A ladder of bounds on the lowest ¹A₁g, ³E₁u and ³A₁g levels of BeH₆⁸⁺ (centred hexagon, R = 1.5 bohr)

Two electrons move in the continuum around fixed nuclei: H(1), H(2), H(3), H(4), H(5) and H(6) go round a regular hexagon, at a distance R from Be at its centre, where R = 1.5. In atomic units Ĥ = h₁ + h₂ + 1/r₁₂, with h = −∇²/2 − 4/r_Be − 1/r_H(1) − 1/r_H(2) − 1/r_H(3) − 1/r_H(4) − 1/r_H(5) − 1/r_H(6). Energies omit the nuclear repulsion, 6·1/1.5 + 6·4/1.5 + 6·1/2.598 + 3·1/3 ≈ 23.309. The point group is D6h, with Be at (0, 0, 0) and H(1) at (1.50, 0, 0) and the others placed by symmetry. In each of the sectors ¹A₁g (totally symmetric), ³E₁u (transforming like x) and ³A₁g, the levels are E₀ ≤ E₁ ≤ …, with each multiplet counted once. Enclose E₀.

Bounds are rounded outwards (lower ones and ρ down, upper ones up). Percentage gaps come from the printed numbers.

The simplest bound unites the centres. With the hydrogen-like g_A = −∇²/2 − 10/r_A, h = (2/5)g_Be + (1/10)g_H(1) + (1/10)g_H(2) + (1/10)g_H(3) + (1/10)g_H(4) + (1/10)g_H(5) + (1/10)g_H(6), so dropping the repulsion and filling each g's shells gives at least −100 for singlets (1s²) and −62.5 for triplets (1s 2s). The states of h below −2.99 are counted by the eigenvalues above 1 of its Birman–Schwinger kernel. Expanding that in 1428 Sturmians, with a bound on the rest, shows that eigenvalue number 17 is at most 0.962, so there are only 16: 4×a₁g + 2×e₁u + 2×a₂u + e₂g + e₁g + b₁u + b₂u. Gaussian orbitals |i⟩ approximate those, and 2×e₁u + e₂g + 2×a₂u + e₁g + 3×a₁g + b₁u more, marked °, allow for correlation. Bounds on their residuals prove h ≥ Σ eᵢ|i⟩⟨i| − 2.99(1 − P), where P projects on all 30. These are the main ones used below, with their radius about the centre of charge, their mean inverse distance from each kind of centre (which shows where they sit) and their e:

orbital | √⟨r²⟩ | ⟨1/r_Be⟩ | ⟨1/r_H(1)⟩ | e
1a₁g | 0.433 | 4.00 | 0.67 | −12.003
1e₁u | 1.21 | 1.06 | 0.71 | −6.126
2a₁g | 1.38 | 1.15 | 0.70 | −5.923
3a₁g | 1.7 | 0.80 | 0.56 | −3.920
2e₁u | 1.9 | 0.84 | 0.59 | −3.802
4a₁g | 2.3 | 0.71 | 0.47 | −3.361
3e₁u° | 1.6 | 0.70 | 0.82 | −2.504
5a₁g° | 1.7 | 0.96 | 0.59 | −1.986
4e₁u° | 1.5 | 1.79 | 0.61 | −1.730

¹A₁g has 7·8/2 (a₁g⊗a₁g) + 4·5/2 (e₁u⊗e₁u) + 4·5/2 (a₂u⊗a₂u) + 2·3/2 (e₂g⊗e₂g) + 2·3/2 (e₁g⊗e₁g) + 2·3/2 (b₁u⊗b₁u) + 1·2/2 (b₂u⊗b₂u) = 58 configurations. ³E₁u has 7·4 (a₁g⊗e₁u) + 4·2 (e₁u⊗e₂g) + 4·2 (a₂u⊗e₁g) + 2·2 (e₂g⊗b₁u) + 2·1 (e₂g⊗b₂u) = 50 configurations. ³A₁g has 7·6/2 (a₁g⊗a₁g) + 4·3/2 (e₁u⊗e₁u) + 4·3/2 (a₂u⊗a₂u) + 2·1/2 (e₂g⊗e₂g) + 2·1/2 (e₁g⊗e₁g) + 2·1/2 (b₁u⊗b₁u) = 36 configurations. Without repulsion a configuration has its bare energy, the sum of its e. A state with an electron outside P is only known to lie above −12.003 − 2.99 = −14.993, a ceiling on every bound from these orbitals. Bazley's projection restores part of the repulsion: by Cauchy–Schwarz, 1/r₁₂ is at least the operator that is (Q r₁₂ Q)⁻¹ on a set Q of configurations and 0 elsewhere, so that replacement lowers every level.

Alone in Q, a configuration is lifted by 1/⟨r₁₂⟩, which is less than its true ⟨1/r₁₂⟩, while the others stay at their bare energies. The lowest few are:

sector | configuration | bare | ⟨r₁₂⟩ | bare + 1/⟨r₁₂⟩ | ⟨1/r₁₂⟩
¹A₁g | (1a₁g)² | −12.003 − 12.003 = −24.006 | 0.5473 | −22.18 | 2.50
¹A₁g | 1a₁g 2a₁g | −12.003 − 5.923 = −17.926 | 1.343 | −17.18 | 1.05
¹A₁g | 1a₁g 3a₁g | −12.003 − 3.920 = −15.923 | 1.621 | −15.31 | 0.774
¹A₁g | 1a₁g 4a₁g | −12.003 − 3.361 = −15.364 | 2.195 | −14.91 | 0.659
³E₁u | 1a₁g 1e₁u | −12.003 − 6.126 = −18.129 | 1.233 | −17.32 | 0.955
³E₁u | 1a₁g 2e₁u | −12.003 − 3.802 = −15.805 | 1.808 | −15.25 | 0.738
³E₁u | 1a₁g 3e₁u° | −12.003 − 2.504 = −14.507 | 1.582 | −13.87 | 0.697
³E₁u | 1a₁g 4e₁u° | −12.003 − 1.730 = −13.733 | 1.264 | −12.94 | 1.26
³A₁g | 1a₁g 2a₁g | −12.003 − 5.923 = −17.926 | 1.371 | −17.20 | 0.833
³A₁g | 1a₁g 3a₁g | −12.003 − 3.920 = −15.923 | 1.628 | −15.31 | 0.716
³A₁g | 1a₁g 4a₁g | −12.003 − 3.361 = −15.364 | 2.203 | −14.91 | 0.571
³A₁g | 1a₁g 5a₁g° | −12.003 − 1.986 = −13.989 | 1.578 | −13.36 | 0.870

With Q made of all configurations of the lowest orbitals (41 s in all), each sector's first two levels are bounded as follows:

orbitals | size of Q in ¹A₁g | E₀ ≥ | E₁ ≥ | size of Q in ³E₁u | E₀ ≥ | E₁ ≥ | size of Q in ³A₁g | E₀ ≥ | E₁ ≥
1 | 1 | −22.179 | −17.926 | 0 | −18.129 | −15.805 | 0 | −17.926 | −15.923
3 | 2 | −22.173 | −17.926 | 1 | −17.318 | −15.805 | 0 | −17.926 | −15.923
4 | 4 | −22.109 | −17.126 | 2 | −17.310 | −15.805 | 1 | −17.197 | −15.923
5 | 5 | −22.106 | −17.124 | 2 | −17.310 | −15.805 | 1 | −17.197 | −15.923
8 | 9 | −22.092 | −17.114 | 4 | −17.309 | −15.805 | 3 | −17.193 | −15.364
13 | 13 | −22.084 | −17.113 | 10 | −17.265 | −15.201 | 4 | −17.188 | −15.364
16 | 20 | −22.063 | −17.075 | 14 | −17.264 | −15.199 | 8 | −17.165 | −15.299
24 | 35 | −22.056 | −17.073 | 31 | −17.261 | −15.190 | 18 | −17.164 | −15.261
30 | 58 | −21.876 | −16.989 | 50 | −17.229 | −15.114 | 36 | −17.128 | −15.244

For a normalized ψ of K symmetrized correlated Gaussians, λ = ⟨Ĥ⟩ is an upper bound and r = (Ĥ − λ)ψ is the residual. If λ < ρ ≤ E₁, then (Ĥ − E₀)(Ĥ − ρ) ≥ 0, which gives Temple's E₀ ≥ λ − ‖r‖²/(ρ − λ). Even with half its kinetic energy, h is certified to stay above −24. So with T the electrons' kinetic energy and any s > 0, Ĥ + c ≥ (T + s)/2 for c = 48 + s/2. Dividing the product by Ĥ + c discounts the residual's short wavelengths, and gives the weighted bound E₀ ≥ λ − μ(ρ + c)/(ρ − λ) for a certified μ ≥ 2⟨r|(T + s)⁻¹|r⟩. Both norms are rounded up far enough to cover the rounding of λ.

¹A₁g has ρ = −16.989, s = 10 and c = 53:

K | λ | ‖r‖² | μ | Temple's bound | weighted bound | seconds
1 | −20.257 | 135 | 2.50 | −61.6 | −47.806 | 0.2
2 | −21.321 | 119 | 0.711 | −48.8 | −27.232 | 0.3
4 | −21.582 | 75.0 | 0.176 | −38.0 | −22.962 | 0.8
8 | −21.650 | 39.4 | 0.0238 | −30.11 | −21.834 | 2.0
16 | −21.6592 | 17.1 | 0.00264 | −25.33 | −21.6796 | 5.1
32 | −21.66021 | 5.53 | 0.000210 | −22.85 | −21.66183 | 19
64 | −21.6602842 | 1.85 | 9.95×10⁻⁶ | −22.057 | −21.6603610 | 73

In the last row ρ − λ = 4.6712842, so the weighted bound subtracts 9.95×10⁻⁶·36.011/4.6712842 ≤ 0.0000768.

³E₁u has ρ = −15.114, s = 10 and c = 53:

K | λ | ‖r‖² | μ | Temple's bound | weighted bound | seconds
1 | −15.961 | 72.1 | 1.88 | −101.1 | −100.053 | 0.2
2 | −16.915 | 72.2 | 0.540 | −57.1 | −28.275 | 0.3
4 | −17.126 | 51.2 | 0.156 | −42.6 | −20.064 | 0.8
8 | −17.198 | 24.5 | 0.0299 | −29.0 | −17.742 | 2.0
16 | −17.2118 | 10.9 | 0.00536 | −22.41 | −17.3087 | 6.0
32 | −17.2140 | 4.99 | 0.000682 | −19.60 | −17.2264 | 19
64 | −17.21426 | 1.82 | 7.17×10⁻⁵ | −18.081 | −17.21556 | 69

In the last row ρ − λ = 2.10026, so the weighted bound subtracts 7.17×10⁻⁵·37.886/2.10026 ≤ 0.00130.

³A₁g has ρ = −15.244, s = 10 and c = 53:

K | λ | ‖r‖² | μ | Temple's bound | weighted bound | seconds
1 | −15.870 | 86.7 | 2.01 | −154.4 | −137.100 | 0.2
2 | −16.839 | 81.0 | 0.531 | −67.7 | −29.409 | 0.3
4 | −17.042 | 55.9 | 0.147 | −48.2 | −20.129 | 0.8
8 | −17.102 | 25.4 | 0.0301 | −30.8 | −17.714 | 1.9
16 | −17.1157 | 13.3 | 0.00369 | −24.23 | −17.1902 | 5.5
32 | −17.11717 | 6.38 | 0.000486 | −20.53 | −17.12697 | 20
64 | −17.117366 | 2.02 | 4.64×10⁻⁵ | −18.20 | −17.118302 | 74

In the last row ρ − λ = 1.873366, so the weighted bound subtracts 4.64×10⁻⁵·37.756/1.873366 ≤ 0.000936.

Here are the lower bounds together. In brackets is each one's gap to the best upper bound, relative to the ionization energy (the ion's ground energy, from a separate trial function, less this level's upper bound: −12.001 + 21.660 = 9.659 for ¹A₁g, −12.001 + 17.214 = 5.213 for ³E₁u, −12.001 + 17.117 = 5.116 for ³A₁g).

method | ¹A₁g | ³E₁u | ³A₁g
united centres | −100 (811%) | −62.5 (869%) | −62.5 (887%)
bare | −24.006 (24%) | −18.129 (18%) | −17.926 (16%)
Bazley, one configuration | −22.179 (5.4%) | −17.318 (2.0%) | −17.197 (1.6%)
Bazley, 30 orbitals | −21.876 (2.2%) | −17.229 (0.28%) | −17.128 (0.21%)
Temple | −22.057 (4.1%) | −18.081 (17%) | −18.20 (21%)
weighted | −21.6603610 (0.00080%) | −17.21556 (0.025%) | −17.118302 (0.018%)
E₀ ∈ | [−21.6603610, −21.6602842] | [−17.21556, −17.21426] | [−17.118302, −17.117366]

³E₁u − ¹A₁g is in [4.4447242, 4.4461010], and the first row whose bound on ³E₁u proves that order is "bare". ³A₁g − ¹A₁g is in [4.5419822, 4.5429950], and the first row whose bound on ³A₁g proves that order is "bare". Adding at least 23.309 for the centres puts ¹A₁g above 1.648, at least 15.245 above separated ground-state Be²⁺ + H⁺ + H⁺ + H⁺ + H⁺ + H⁺ + H⁺ (at most −(4 − 5/16)² ≤ −13.597, by a screened 1s² trial function). Adding at least 23.309 for the centres puts ³E₁u above 6.093, at least 14.593 above separated ground-state Be³⁺ + H + H⁺ + H⁺ + H⁺ + H⁺ + H⁺ (−8 − 1/2 = −8.5). The lowest triplet is ³E₁u, as the same methods give ³A₁g ≥ −17.118302, ³A₂u ≥ −16.546, ³E₂g ≥ −15.925 and at least −15.210 in every other sector. The last trial functions have these means, which are not bounds (Σ runs over the electrons, and equivalent centres are averaged):

state | kinetic energy | r₁₂ | 1/r₁₂ | Σ1/r_Be | Σ1/r_H(1)
¹A₁g | 13.641 | 0.620 | 2.188 | 7.370 | 1.335
³E₁u | 9.821 | 1.34 | 0.870 | 4.914 | 1.375
³A₁g | 10.376 | 1.45 | 0.780 | 5.028 | 1.360